Closed-form bounds for a C₁₇H₁₃ radical with three hexagons in the Hubbard model

The molecule is C₁₇H₁₃, with the SMILES [CH2]c1cc2cc(C=C)ccc2c2ccccc12. Its 17 carbons, numbered in that order, have one π orbital each, and the 19 bonds are 1–2–…–8, 9–10–…–17, 2–17, 4–11, 6–9 and 12–17. The Hamiltonian is H = −t Σ hᵢⱼ + U Σ nᵢ↑nᵢ↓, where hᵢⱼ = Σσ (c†ᵢσ cⱼσ + h.c.) hops along a bond. Here t = 1 and U = 2.4, so energies are in units of t.

We bracket E₀, the lowest energy of this finite lattice model with 17 π electrons, from the bond graph and its spectrum. Working figures are rounded, while bounds come from interval arithmetic.

Bounds are rounded outwards (lower ones down, upper ones up), and working figures to the nearest. Gaps and percentages come from the printed bounds, and a percentage after “at least” is rounded down.

The graph is bipartite, with the nine atoms 1, 3, 5, 7, 9, 11, 13, 15 and 17 on one sublattice and eight on the other, so by Lieb's theorem the ground state has spin 1/2. Its adjacency matrix A has one zero eigenvalue, and the others are ±x, where y = x² solves y⁸ − 19y⁷ + 144y⁶ − 566y⁵ + 1255y⁴ − 1597y³ + 1132y² − 406y + 56 = 0. So x = 2.4788, 2.0611, 1.6839, 1.5431, 1.1831, 1, 0.7944 and 0.5997. Dropping the repulsion gives E₀ ≥ −2Σx ≥ −22.689.

At half filling the repulsion equals 1.2Σ(nᵢ − 1)². Give each atom all of its repulsion and half of each hop. Its d neighbours act as one orbital with hopping √d/2, so that star's lowest energy is 0.6 − √(0.36 + d). With two of degree 1, nine of degree 2 and six of degree 3, E₀ ≥ −2×0.5662 − 9×0.9363 − 6×1.2331 = −16.9577.

Langer and Mattis's bound splits H − 10.2 by spin, into two copies of Tσ + 0.6Σsᵢ(nᵢσ − ½), where Tσ is one spin's hopping and sᵢ = 2nᵢ,−σ − 1 = ±1 is conserved. With s the diagonal matrix of those signs, each is at least −½tr√(A² + 0.36 − 0.6(As + sA)). Changing sign on one sublattice reverses only the last term, so by concavity it can be dropped:
E₀ ≥ 10.2 − tr√(A² + 0.36) ≈ 10.2 − 2(2.5504 + 2.1467 + 1.7876 + 1.6556 + 1.3265 + 1.1662 + 0.9955 + 0.8483) − 0.6 = −15.3536, and the certified bound is E₀ ≥ −15.354.

For upper bounds, let the two spins fill the negative levels of −A with opposite staggered potentials ±Δ. At Δ = 0.5, with ω = √(x² + Δ²), each eigenvalue ±x contributes −x²/ω to the hopping energy and Δ/ω to the total staggered moment.

x | eigenvalues | ω | x²/ω | Δ/ω
2.4788 | 2 | 2.5287 | 2.4299 | 0.1977
2.0611 | 2 | 2.1209 | 2.0030 | 0.2357
1.6839 | 2 | 1.7566 | 1.6142 | 0.2846
1.5431 | 2 | 1.6221 | 1.4679 | 0.3082
1.1831 | 2 | 1.2844 | 1.0898 | 0.3893
1.0000 | 2 | 1.1180 | 0.8945 | 0.4472
0.7944 | 2 | 0.9387 | 0.6723 | 0.5327
0.5997 | 2 | 0.7808 | 0.4606 | 0.6404
0.0000 | 1 | 0.5000 | 0.0000 | 1.0000

The hopping energy is −21.2644, and the moment per atom is m = 0.41598. Each atom's double occupancy is (1 − mᵢ²)/4, and uneven moments only lower the total, so this spin-density wave's repulsion is at most 10.2(1 − m²) ≈ 8.4350, and E₀ ≤ −12.829. A self-consistent unrestricted determinant reaches −12.936, with |n↑ − n↓| = 0.74 (1), 0.61 (8), 0.52 (3), 0.46 (7), 0.45 (5), 0.39 (9), 0.36 (10), 0.34 (2), 0.33 (13, 16), 0.31 (11), 0.30 (6, 14, 15), 0.28 (4), 0.27 (17) and 0.25 (12) on the atoms in brackets.

A product of singlets puts the six-electron ground state on the hexagons {4, 5, 6, 9, 10, 11} and {12, 13, 14, 15, 16, 17} (at most −4.9928 each) and the two-electron one on 2–3 and 7–8 (1.2 − √5.44 = −1.1324 each), and leaves one electron on atom 1. The other five bonds average to zero, so E₀ ≤ −12.250.

With the unrestricted determinant, −15.354 ≤ E₀ ≤ −12.936, a gap of 19% of that state's binding energy from separate atoms. A matrix-product state of bond dimension 200 reaches −14.355, so at least 58% of that gap is on the upper side. The ground state is also a trial state at any other U′, with energy E₀ + (U′ − 2.4)D, where D = Σ⟨nᵢ↑nᵢ↓⟩. Langer and Mattis's bound is −20.796 at U′ = 0.5 and −10.919 at U′ = 5, so (−10.919 + 14.355)/2.6 ≤ D ≤ (−14.355 + 20.796)/1.9. The mean double occupancy D/17 therefore lies between 0.077 and 0.200.